Confining the equilibrium size of ¹Σ⁺ in two electrons on charges 1, 1/3, 1 and 1/3 (line)

Two electrons move in the continuum around fixed point charges: X(1), X(2), X(3) and X(4) lie on a line in that order, with spacing R. In atomic units Ĥ = h₁ + h₂ + 1/r₁₂ + C/R, with h = −∇²/2 − 1/r_X(1) − (1/3)/r_X(2) − 1/r_X(3) − (1/3)/r_X(4). Here C/R is the centres' exact repulsion, so C is 3·(1/3)/1 + (1/9)/2 + 1/2 + (1/3)/3 ≈ 1.667. The point group is C∞v, of whose rotations about the z axis only multiples of 45° are used to sort the states. E(R) is the lowest level in ¹Σ⁺ (totally symmetric). Where is its minimum, with the shape held fixed?

Bounds are rounded outwards (lower ones down, upper ones up), C is rounded down in the bound for small R, and each chord's constant term comes from its rounded slope. Gaps and the percentage come from the printed numbers, and the gaps are rounded up.

At each size, h is replaced by certified lower bounds on its levels, and 1/r₁₂ by the smaller (Q r₁₂ Q)⁻¹ on a set Q of orbital pairs. That is Bazley's lower bound on E, and it also gives a ρ below the next level. A normalized ψ of K correlated Gaussians gives the upper bound λ, with residual r = (Ĥ − λ)ψ. For a shift c that makes Ĥ + c positive, (Ĥ − E)(Ĥ − ρ)/(Ĥ + c) ≥ 0. This weighted form of Temple's inequality puts E within the gap μ(ρ + c)/(ρ − λ) of λ, for a certified μ ≥ ⟨r|(Ĥ + c)⁻¹|r⟩, rounded up far enough to cover the rounding of λ. An uncertified scan with a small basis locates the well and guides the choice of sizes. At R = 1.6, where ρ = −0.697 and c = 3.099:

K | λ | weighted gap
8 | −0.978 | 0.0325·2.402/0.281 ≤ 0.278
16 | −0.9896 | 0.00879·2.402/0.2926 ≤ 0.0722
32 | −0.9928 | 0.00203·2.402/0.2958 ≤ 0.0165
64 | −0.99354 | 0.000293·2.402/0.29654 ≤ 0.00238
128 | −0.993647 | 2.96×10⁻⁵·2.402/0.296647 ≤ 0.000240
256 | −0.9936572 | 2.89×10⁻⁶·2.402/0.2966572 ≤ 0.0000235

The well's lowest upper bound is U = −0.9936572, at R = 1.6. Other sizes, each with its own c, can do with fewer Gaussians where they lie well above that:

R | Bazley | ρ | K | λ | weighted gap | best lower bound L | seconds
0.4 | 0.2346 | 1.325 | 8 | 0.286 | 0.0281·5.559/1.039 ≤ 0.151 | 0.2346 | 6.3
0.85 | −0.8854 | −0.265 | 32 | −0.85657 | 0.00162·3.275/0.59157 ≤ 0.00897 | −0.86554 | 8.5
1.25 | −0.9967 | −0.588 | 128 | −0.980595 | 2.83×10⁻⁵·2.779/0.392595 ≤ 0.000201 | −0.980796 | 18
1.43 | −1.0041 | −0.655 | 128 | −0.991393 | 2.84×10⁻⁵·2.48/0.336393 ≤ 0.000210 | −0.991603 | 20
1.52 | −1.0044 | −0.679 | 256 | −0.9932013 | 2.90×10⁻⁶·2.425/0.3142013 ≤ 0.0000224 | −0.9932237 | 47
1.562 | −1.0039 | −0.689 | 256 | −0.9935464 | 2.86×10⁻⁶·2.404/0.3045464 ≤ 0.0000226 | −0.9935690 | 41
1.58 | −1.0042 | −0.693 | 256 | −0.9936202 | 2.97×10⁻⁶·2.413/0.3006202 ≤ 0.0000239 | −0.9936441 | 39
1.6 | −1.0038 | −0.697 | 256 | −0.9936572 | 2.89×10⁻⁶·2.402/0.2966572 ≤ 0.0000235 | −0.9936807 | 38
1.635 | −1.0032 | −0.703 | 256 | −0.9936225 | 2.72×10⁻⁶·2.398/0.2906225 ≤ 0.0000225 | −0.9936450 | 50
1.653 | −1.0027 | −0.706 | 256 | −0.9935620 | 2.67×10⁻⁶·2.386/0.2875620 ≤ 0.0000222 | −0.9935842 | 40
1.69 | −1.0020 | −0.713 | 256 | −0.9933624 | 2.91×10⁻⁶·2.381/0.2803624 ≤ 0.0000248 | −0.9933872 | 37
1.76 | −1.0004 | −0.725 | 256 | −0.9927773 | 2.92×10⁻⁶·2.369/0.2677773 ≤ 0.0000259 | −0.9928032 | 38
1.89 | −0.9967 | −0.736 | 128 | −0.991311 | 2.85×10⁻⁵·2.343/0.255311 ≤ 0.000262 | −0.991573 | 15
2.1 | −0.9925 | −0.753 | 128 | −0.988969 | 2.59×10⁻⁵·2.334/0.235969 ≤ 0.000257 | −0.989226 | 14
2.4 | −0.9888 | −0.762 | 128 | −0.986913 | 2.11×10⁻⁵·2.324/0.224913 ≤ 0.000219 | −0.987132 | 15
2.55 | −0.9880 | −0.763 | 128 | −0.986468 | 1.78×10⁻⁵·2.344/0.223468 ≤ 0.000187 | −0.986655 | 18
2.7 | −0.9874 | −0.761 | 256 | −0.9863021 | 1.49×10⁻⁶·2.342/0.2253021 ≤ 0.0000155 | −0.9863176 | 42
2.75 | −0.9874 | −0.760 | 128 | −0.986284 | 1.53×10⁻⁵·2.354/0.226284 ≤ 0.000160 | −0.986444 | 18
2.9 | −0.9872 | −0.756 | 64 | −0.98630 | 0.000115·2.37/0.23030 ≤ 0.00119 | −0.9872 | 12
3.2 | −0.9880 | −0.750 | 128 | −0.9867131 | 8.79×10⁻⁶·2.41/0.2367131 ≤ 0.0000895 | −0.9868026 | 18
3.7 | −0.9901 | −0.734 | 64 | −0.987538 | 5.30×10⁻⁵·2.456/0.253538 ≤ 0.000514 | −0.988052 | 9.0

Scaling lengths by R turns R²Ĥ into a kinetic energy plus R times a fixed potential, so R²E is concave and lies above its chords. Between sizes a and b, R²(E − U) is therefore at least its own chord less |U|(R − a)(b − R). Give each size with L > U the reach w = R√((L − U)/|U|), rounded down. By Cauchy–Schwarz, E stays above U between two sizes whose reaches add up to more than the step between them:

R | L − U | w | w + next w, against the step
0.4 | 1.2282572 | 0.444 | 0.749 > 0.45
0.85 | 0.1281172 | 0.305 | 0.447 > 0.4
1.25 | 0.0128612 | 0.142 | 0.207 > 0.18
1.43 | 0.0020542 | 0.065 | 0.0967 > 0.09
1.52 | 0.0004335 | 0.0317 | 0.0464 > 0.042
1.562 | 0.0000882 | 0.0147 | 0.02043 > 0.018
1.58 | 0.0000131 | 0.00573 | —
1.6 | −0.0000235 | no reach | —
1.635 | 0.0000122 | 0.00572 | 0.01982 > 0.018
1.653 | 0.0000730 | 0.0141 | 0.0419 > 0.037
1.69 | 0.0002700 | 0.0278 | 0.0793 > 0.07
1.76 | 0.0008540 | 0.0515 | 0.138 > 0.13
1.89 | 0.0020842 | 0.0865 | 0.2265 > 0.21
2.1 | 0.0044312 | 0.14 | 0.334 > 0.3
2.4 | 0.0065252 | 0.194 | 0.408 > 0.15
2.55 | 0.0070022 | 0.214 | 0.446 > 0.15
2.7 | 0.0073396 | 0.232 | 0.466 > 0.05
2.75 | 0.0072132 | 0.234 | 0.467 > 0.15
2.9 | 0.0064572 | 0.233 | 0.498 > 0.3
3.2 | 0.0068546 | 0.265 | 0.542 > 0.5
3.7 | 0.0056052 | 0.277 | —

For small R, uniting the centres and dropping the electrons' repulsion (1s², charge 8/3) gives E ≥ −64/9 + 1.6666/R, which is at least 1.22 up to R = 0.2. Its reach there is 0.298, and 0.742 > 0.2 joins it to R = 0.4. Over R ≤ 3.7, then, E is lowest between R = 1.58 and 1.635 (±1.7%), which proves a local minimum. The chords there, rounded down to R²E ≥ 2.5193343 − 3.1644731R and 2.5951060 − 3.2118304R, keep E above −0.993704 and −0.993780, so that minimum is in [−0.993780, −0.9936572]. E is at least −0.9863176 at R = 2.7 and down to −0.987538 or less at 3.7, so a barrier separates the well from the latter size. Scaling a trial function of kinetic energy T from its own size a gives E(R) ≤ T(a/R)² + (λ − T)(a/R). That is weakest between R = 3.2 and 3.7, where T = 0.9916 and 0.9940, and keeps E below −0.981 all the way. So the barrier is between 0.0073396 and 0.012780 high. The minimum is at least 0.006220 above separated centres with one 1s electron on a charge 1 and one 1s electron on another charge 1 (−1/2 − 1/2 = −1). Bazley's bounds alone first exceed U at R = 0.85 and 2.1, going outwards.